Bounds along a uniform stretch of NeO¹⁶⁺

Two electrons move in the continuum around fixed nuclei: Ne and O are a distance R apart. In atomic units Ĥ = h₁ + h₂ + 1/r₁₂ + 80/R, with h = −∇²/2 − 10/r_Ne − 8/r_O, and the last term of Ĥ is the Coulomb energy among the centres. The point group is C∞v, of whose rotations about the z axis only multiples of 45° are used to sort the states. Enclose the lowest singlet and triplet at R = 0.25, 0.4 and 0.8, and the two-electron levels between those sizes.

Bounds are rounded outwards (lower ones down, upper ones up), with a²L rounded down and the tangents' coefficients up. Gaps come from the printed numbers.

Certified lower bounds on the lowest few levels of h are:

R | 1σ | 2σ | 3σ | 1π
0.25 | −86.219 | −54.453 | −28.496 | −33.912
0.4 | −71.280 | −54.132 | −24.704 | −29.662
0.8 | −60.119 | −44.659 | −25.005 | −22.564

The electrons' repulsion is positive, so filling those levels gives a lower bound, called bare. Bazley's bound restores part of the repulsion, by the Cauchy–Schwarz inequality 1/r₁₂ ≥ (Q r₁₂ Q)⁻¹ on a set Q of orbital pairs. Correlated Gaussians give the upper bound. If that lies below Bazley's bound ρ on the next level of the same symmetry (or a later one, if several are treated together), their residual, weighted by the inverse kinetic energy, gives a third lower bound (Temple and Lehmann). The lowest singlet has no node and so is totally symmetric, while for other spins the lower bounds are taken over every symmetry and Gaussians are tried in the likeliest. The leading configurations' weights are uncertified. These first tables omit the Coulomb energy among the centres, and give in brackets the gap to the upper bound as a share of the trial function's mean electron repulsion W.

R | lowest singlet found | W | bare | Bazley | ρ | best enclosure
0.25 | ¹Σ⁺ (1σ)² over 99% | 5.680 | −172.438 | −167.068 (8.1%) | −135.46 | [−166.6069401, −166.6068503] (0.0016%)
0.4 | ¹Σ⁺ (1σ)² 99% | 5.217 | −142.560 | −137.618 (10%) | −121.71 | [−137.098311, −137.098130] (0.0035%)
0.8 | ¹Σ⁺ (1σ)² over 99% | 5.913 | −120.238 | −114.831 (14%) | −103.48 | [−114.006852, −114.006680] (0.0029%)

R | lowest triplet found | W | bare | Bazley | ρ | best enclosure
0.25 | ³Σ⁺ 1σ 2σ over 99% | 3.383 | −140.672 | −137.327 (2.6%) | −112.46 | [−137.238631, −137.238331] (0.0089%)
0.4 | ³Σ⁺ 1σ 2σ over 99% | 2.532 | −125.412 | −122.901 (1.9%) | −93.96 | [−122.853967, −122.853825] (0.0056%)
0.8 | ³Σ⁺ 1σ 2σ over 99% | 1.287 | −104.778 | −103.491 (7.9%) | −83.03 | [−103.390167, −103.389833] (0.026%)

R | triplet − singlet with Bazley's bounds | with the best
0.25 | [29.2798503, 29.829669] | [29.3682193, 29.3686091]
0.4 | [14.197130, 14.764175] | [14.244163, 14.244486]
0.8 | [10.515680, 11.441167] | [10.616513, 10.617019]

Scaling lengths by R turns R²Ĥ into a kinetic energy plus R times a fixed potential, so for the total energy R²E is concave. At each size a, adding the centres' unrounded energy gives totals L ≤ E ≤ U. Chords of a²L bound R²E from below, and the trial function, of kinetic energy T, gives the tangent a²T + a(U − T)R from above. U is raised by 0.0001, which covers the rounding of T for R ≥ a/2.

a | singlet [L, U] | T | a²L | tangent | halfway to the next size
0.25 | [153.3930, 153.3933] | 94.5942 | 9.5870 | 5.9122 + 14.6998R | E(0.325) ∈ [93.0, 101.3]
0.4 | [62.9016, 62.9020] | 85.9418 | 10.0642 | 13.7507 − 9.2159R | E(0.6) ∈ [1, 23]
0.8 | [−14.0069, −14.0065] | 93.5191 | −8.9645 | 59.8523 − 86.0204R | —

a | triplet [L, U] | T | a²L | tangent | halfway to the next size
0.25 | [182.7613, 182.7618] | 108.5743 | 11.4225 | 6.7859 + 18.5469R | E(0.325) ∈ [112.5, 120.9]
0.4 | [77.1460, 77.1463] | 91.0427 | 12.3433 | 14.5669 − 5.5585R | E(0.6) ∈ [14, 32]
0.8 | [−3.3902, −3.3897] | 81.7078 | −2.1698 | 52.2930 − 68.0780R | —